Kerr modes with hopping on a star with three arms

The a are boson annihilation operators, with no limit on the numbers n = a†a. Enclose the lowest eigenvalue E₀ of
  (a) H = 2a₁†a₁ + 2a₂†a₂ + 2a₃†a₃ + 2a₄†a₄ + 3a₁†²a₁² + a₂†²a₂² + a₃†²a₃² + a₄†²a₄² − (6a₂†a₁ + 6a₃†a₁ + 6a₄†a₁ + 12a₁² + 8a₂² + 8a₃² + 8a₄² + h.c.)
  (b) H = 2a₁†a₁ + 4a₂†a₂ + 2a₃†a₃ + 4a₄†a₄ + 3a₁†²a₁² + a₂†²a₂² + a₃†²a₃² + a₄†²a₄² − (4a₂†a₁ + a₃†a₁ + 4a₄†a₁ + 12a₁² + 12a₂² + 6a₃² + 12a₄² + h.c.)
  (c) H = 2a₁†a₁ − 4a₂†a₂ − 4a₃†a₃ − 4a₄†a₄ + a₁†²a₁² + a₂†²a₂² + a₃†²a₃² + a₄†²a₄² − (4a₂†a₁ + 4a₃†a₁ + 4a₄†a₁ + 2a₁² + h.c.)
  (d) H = a₁†a₁ + a₂†a₂ + a₃†a₃ + a₄†a₄ + a₁†²a₁² + a₂†²a₂² + a₃†²a₃² + a₄†²a₄² − (a₂†a₁ + a₃†a₁ + a₄†a₁ + 6a₁² + 6a₂² + 6a₃² + 6a₄² + h.c.)

(a) With |A|² = A†A, put each term that changes the n's into a square:
  6|a₁ − a₂|² = 6a₁†a₁ + 6a₂†a₂ − (6a₂†a₁ + h.c.)
  6|a₁ − a₃|² = 6a₁†a₁ + 6a₃†a₃ − (6a₃†a₁ + h.c.)
  6|a₁ − a₄|² = 6a₁†a₁ + 6a₄†a₄ − (6a₄†a₁ + h.c.)
  (12/7)|−7 + a₁²|² = 84 + (12/7)a₁†²a₁² − (12a₁² + h.c.)
  (4/5)|−10 + a₂²|² = 80 + (4/5)a₂†²a₂² − (8a₂² + h.c.)
  (4/5)|−10 + a₃²|² = 80 + (4/5)a₃†²a₃² − (8a₃² + h.c.)
  (4/5)|−10 + a₄²|² = 80 + (4/5)a₄†²a₄² − (8a₄² + h.c.)
Since a†²a² = n(n − 1), what is left is −324 and a function of each whole number n:
  (9/7)n₁(n₁ − 1) − 16n₁ ≥ −58, at n₁ = 7
  (1/5)n₂(n₂ − 1) − 4n₂ ≥ −22, at n₂ = 10
  (1/5)n₃(n₃ − 1) − 4n₃ ≥ −22, at n₃ = 10
  (1/5)n₄(n₄ − 1) − 4n₄ ≥ −22, at n₄ = 10
The squares are nonnegative, so adding all this gives E₀ ≥ −448.

For an upper bound, take coherent states with α = (2.5, 3, 3, 3), which replace each a and a† by its α. Then ⟨H⟩ = 2·6.25 + 2·9 + 2·9 + 2·9 + 3·39.0625 + 81 + 81 + 81 − 12·7.5 − 12·7.5 − 12·7.5 − 24·6.25 − 16·9 − 16·9 − 16·9 = −425.3125.

Hence −448 ≤ E₀ ≤ −425.3125, a gap of 5.3% of the trial energy's depth below the vacuum (at 0).

(b) Take
  4|a₁ − a₂|² = 4a₁†a₁ + 4a₂†a₂ − (4a₂†a₁ + h.c.)
  (1/2)|a₁ − 2a₃|² = (1/2)a₁†a₁ + 2a₃†a₃ − (a₃†a₁ + h.c.)
  4|a₁ − a₄|² = 4a₁†a₁ + 4a₄†a₄ − (4a₄†a₁ + h.c.)
  (12/5)|−5 + a₁²|² = 60 + (12/5)a₁†²a₁² − (12a₁² + h.c.)
  |−12 + a₂²|² = 144 + a₂†²a₂² − (12a₂² + h.c.)
  |−6 + a₃²|² = 36 + a₃†²a₃² − (6a₃² + h.c.)
  |−12 + a₄²|² = 144 + a₄†²a₄² − (12a₄² + h.c.)
What is left is −384 and
  (3/5)n₁(n₁ − 1) − (13/2)n₁ ≥ −21, at n₁ = 6
  nothing on site 2
  nothing on site 3
  nothing on site 4
So E₀ ≥ −405.

For an upper bound, take coherent states with α = (2.5, 3.5, 2.5, 3.5). Then ⟨H⟩ = 2·6.25 + 4·12.25 + 2·6.25 + 4·12.25 + 3·39.0625 + 150.0625 + 39.0625 + 150.0625 − 8·8.75 − 2·6.25 − 8·8.75 − 24·6.25 − 24·12.25 − 12·6.25 − 24·12.25 = −386.125.

Hence −405 ≤ E₀ ≤ −386.125, a gap of 4.9% of the trial energy's depth below the vacuum (at 0).

(c) Take
  4|a₁ − a₂|² = 4a₁†a₁ + 4a₂†a₂ − (4a₂†a₁ + h.c.)
  (1/5)|4a₁ − 5a₃|² = (16/5)a₁†a₁ + 5a₃†a₃ − (4a₃†a₁ + h.c.)
  (1/5)|4a₁ − 5a₄|² = (16/5)a₁†a₁ + 5a₄†a₄ − (4a₄†a₁ + h.c.)
  (1/3)|−6 + a₁²|² = 12 + (1/3)a₁†²a₁² − (2a₁² + h.c.)
What is left is −12 and
  (2/3)n₁(n₁ − 1) − (42/5)n₁ ≥ −154/5, at n₁ = 7
  n₂(n₂ − 1) − 8n₂ ≥ −20, at n₂ = 4
  n₃(n₃ − 1) − 9n₃ ≥ −25, at n₃ = 5
  n₄(n₄ − 1) − 9n₄ ≥ −25, at n₄ = 5
So E₀ ≥ −564/5 = −112.8.

For an upper bound, take coherent states with α = (2.5, 2, 2, 2). Then ⟨H⟩ = 2·6.25 − 4·4 − 4·4 − 4·4 + 39.0625 + 16 + 16 + 16 − 8·5 − 8·5 − 8·5 − 4·6.25 = −93.4375.

Hence −112.8 ≤ E₀ ≤ −93.4375, a gap of 21% of the trial energy's depth below the vacuum (at 0).

(d) Take
  |a₁ − a₂|² = a₁†a₁ + a₂†a₂ − (a₂†a₁ + h.c.)
  |a₁ − a₃|² = a₁†a₁ + a₃†a₃ − (a₃†a₁ + h.c.)
  |a₁ − a₄|² = a₁†a₁ + a₄†a₄ − (a₄†a₁ + h.c.)
  (6/7)|−7 + a₁²|² = 42 + (6/7)a₁†²a₁² − (6a₁² + h.c.)
  |−6 + a₂²|² = 36 + a₂†²a₂² − (6a₂² + h.c.)
  |−6 + a₃²|² = 36 + a₃†²a₃² − (6a₃² + h.c.)
  |−6 + a₄²|² = 36 + a₄†²a₄² − (6a₄² + h.c.)
What is left is −150 and
  (1/7)n₁(n₁ − 1) − 2n₁ ≥ −8, at n₁ = 7
  nothing on site 2
  nothing on site 3
  nothing on site 4
So E₀ ≥ −158.

For an upper bound, take coherent states with α = (2.5, 2.5, 2.5, 2.5). Then ⟨H⟩ = 6.25 + 6.25 + 6.25 + 6.25 + 39.0625 + 39.0625 + 39.0625 + 39.0625 − 2·6.25 − 2·6.25 − 2·6.25 − 12·6.25 − 12·6.25 − 12·6.25 − 12·6.25 = −156.25.

Hence −158 ≤ E₀ ≤ −156.25, a gap of 1.1% of the trial energy's depth below the vacuum (at 0).